Sums of squares for the gap of a 5-state chain with a matrix-product ground state

On an infinite chain with the states |0⟩, |1⟩, |2⟩, |3⟩, |4⟩, Ω has amplitudes ⋯A(s₁)A(s₂)⋯, where
A(0) = [[0,1,0], [0,0,1], [−1,0,0]]
A(1) = [[2,0,0], [0,1,0], [0,0,1]]
A(2) = [[0,1,0], [0,0,1], [2,0,0]]
A(3) = [[0,0,1], [−2,0,0], [0,−1,0]]
A(4) = [[0,0,1], [1,0,0], [0,1,0]]
In H = Σhᵢ, each h projects 2 adjacent sites on the kernel of their density matrix in Ω. Bound the bulk gap Δ.

All bounds are rounded outwards (lower ones down, upper ones up). The percentage width comes from the printed bounds, as does the percentage after “at least”, which is rounded down.

The entries of A(s₁)A(s₂) give the 2-site states that occur in Ω:
(1,1): −2|03⟩ + |04⟩ + 4|11⟩ − 2|23⟩ + |24⟩ − |30⟩ + 2|32⟩ − |40⟩ + 2|42⟩
(1,2): |01⟩ + 2|10⟩ + 2|12⟩ + |21⟩ − |33⟩ + |34⟩ − |43⟩ + |44⟩
(1,3): |00⟩ + |02⟩ + 2|13⟩ + 2|14⟩ + |20⟩ + |22⟩ + |31⟩ + |41⟩
(2,1): −|00⟩ + 2|02⟩ − 2|13⟩ + |14⟩ − |20⟩ + 2|22⟩ − 4|31⟩ + 2|41⟩
(2,2): −|03⟩ + |04⟩ + |11⟩ − |23⟩ + |24⟩ − 2|30⟩ − 2|32⟩ + |40⟩ + |42⟩
(2,3): |01⟩ + |10⟩ + |12⟩ + |21⟩ − 2|33⟩ − 2|34⟩ + |43⟩ + |44⟩
(3,1): −2|01⟩ − |10⟩ + 2|12⟩ + 4|21⟩ + 2|33⟩ − |34⟩ − 2|43⟩ + |44⟩
(3,2): −|00⟩ − |02⟩ − |13⟩ + |14⟩ + 2|20⟩ + 2|22⟩ − |31⟩ + |41⟩
(3,3): −|03⟩ − |04⟩ + |11⟩ + 2|23⟩ + 2|24⟩ − |30⟩ − |32⟩ + |40⟩ + |42⟩
They span 9 of 25 dimensions. Products of length 2 span all 3×3 matrices and 3 sites have exactly 9 zero-energy states. So on any longer stretch those differ only by their end indices, and Ω is the infinite chain's only one. The range of h, split into the parts P that it does not mix, is the orthogonal complement, spanned by these vectors:
P₁: |00⟩ − |14⟩ + |22⟩; |02⟩ − |14⟩ + |20⟩; |00⟩ − |13⟩ + |14⟩ − |41⟩; |00⟩ + |20⟩ − |22⟩ − |31⟩; |13⟩ + |22⟩ − |31⟩ − 2|41⟩
P₂: |01⟩ − |10⟩ + |12⟩ − |44⟩; |10⟩ − |12⟩ + |21⟩ − |44⟩; |12⟩ − |21⟩ − |34⟩ − |43⟩ − |44⟩; |01⟩ + |10⟩ − |12⟩ + |33⟩ − |34⟩ − |43⟩; 2|10⟩ + |12⟩ + 3|33⟩ + 3|43⟩
P₃: |03⟩ + |42⟩; |03⟩ − |04⟩ − |23⟩ + |24⟩; |03⟩ − |30⟩ + |32⟩ + |40⟩; |03⟩ + |04⟩ + |11⟩ + |24⟩ + |30⟩ + |40⟩ − |42⟩; |11⟩ − |24⟩ + |30⟩ + 2|40⟩; |03⟩ + |11⟩ + |23⟩ − |24⟩ − |30⟩ − |32⟩ − 2|40⟩

The transfer map E(X) = ΣA(s)XA(s)ᵀ is [[4,2,2], [5,1,2], [5,2,1]] on X₁₁,X₂₂,X₃₃ and [[2,2,−1], [3,1,1], [1,0,2]] on X₁₂,X₂₃,X₃₁ (likewise transposed). From (x + 1)²(x − 8)(x³ − 5x² + 3x + 5)² = 0 its top eigenvalue is λ = 8, with left eigenvector L = diag(5, 2, 2) and right R = diag(1, 1, 1). The next in modulus is 3.90, so the correlation length is 1.39.

One site has density matrix [[9,0,3,0,0], [0,24,0,0,0], [3,0,15,0,0], [0,0,0,15,−1], [0,0,0,−1,9]]/72. A single mode Σₓe^(ikx)(Oₓ − ⟨O⟩)Ω is orthogonal to Ω, so Δ is at most its energy f/S, where f and S are the Fourier sums over all x of ⟨O₀†HOₓ⟩ and of the connected Cₓ = ⟨O₀†Oₓ⟩. The 9 best distinct bounds from the |s⟩⟨t| (all of these have ⟨O⟩ = 0), with k the best multiple of π/2 or π/3 for each O:
O | C₀, C₁, C₂ | f | k | S | Δ ≤
|1⟩⟨0| | 1/8, 1/36, 35/2304 | 0.1511 + 0.008879 cos k | 0 | 0.2338 | 0.685
|1⟩⟨2| | 5/24, 7/144, 13/1152 | 0.2538 + 0.04083 cos k | 0 | 323/936 | 0.854
|1⟩⟨3| | 5/24, 7/144, 1/96 | 0.2513 + 0.04188 cos k | 0 | 35/104 | 0.872
|1⟩⟨4| | 1/8, 1/36, 11/768 | 0.157 + 0.0130 cos k | 0 | 95/408 | 0.731
|2⟩⟨1| | 1/3, 7/144, 13/1152 | 0.347 − 0.0218 cos k | 0 | 55/117 | 0.692
|2⟩⟨4| | 1/8, 1/36, 7/576 | 0.155 + 0.00670 cos k | 0 | 0.228 | 0.710
|3⟩⟨0| | 1/8, 1/36, 19/2304 | 0.139 + 0.0123 cos k | 0 | 0.212 | 0.714
|3⟩⟨1| | 1/3, 7/144, 1/96 | 0.3214 − 0.03168 cos k | 0 | 6/13 | 0.628
|4⟩⟨2| | 5/24, 1/36, 7/576 | 0.3054 − 0.01164 cos k | 0 | 0.3111 | 0.945
Optimizing a plane wave of one tensor B that replaces the A's on 1, 2, 3 sites (36, 180, 900 parameters, 8 s) gives Δ ≤ 0.155, 0.145, 0.144 at k = 0.

Lower bounds. Let εₘ be the least nonzero level of m consecutive terms with open ends. Terms more than 1 apart commute, so their products are ≥ 0, and ‖h‖ ≤ 1. Squaring the block and adding its translates, as Knabe did, then gives Δ ≥ (mεₘ − 1)/(m − 1), which no length below makes positive. More flexibly, a semidefinite program makes Σᵢⱼhᵢhⱼ/(m − |i − j|) − γΣhᵢ/m + Y⊗1 − 1⊗Y ≥ 0 on the block, where Y acts on the excited states of m − 1 terms, within each class of strings that they connect. Over all translates Y cancels and only distant products are missing, so H² ≥ γH and Δ ≥ γ.
m | largest matrix | εₘ ≥ | unknowns in Y | γ | seconds
2 | 42 | 0.2922 | 51 | fails (≈ −0.18) | 0.06
3 | 209 | 0.2369 | 2301 | 0.120 | 7

What mattered at m = 3. Each version of that inequality is limited by a worst block state (uncertified), whose products at distance 0, 1, … add up to about the best γ, in units of its energy. With Y = 0 it has 29, 52, 19% of its energy on successive terms, whereas Y forces equal shares.
version | % of its energy in the leading parts of h | products by distance | γ
Y = 0 | P₃: 48, P₁: 33, P₂: 19 | 1.000, −1.151, 0.038 | none
no products beyond distance 1 | P₃: 43, P₁: 29, P₂: 28 | 1.000, −1.049 | none
full | P₃: 39, P₂: 31, P₁: 30 | 1.000, −0.922, 0.042 | 0.120
The best trial state puts 19, 41, 40% of its energy in P₁, P₂, P₃.

So 0.120 ≤ Δ ≤ 0.144, a width of 17% of the upper bound. The level ε₃ exceeds Δ by at least 64%. A ring of 6 sites has gap 0.143 (uncertified).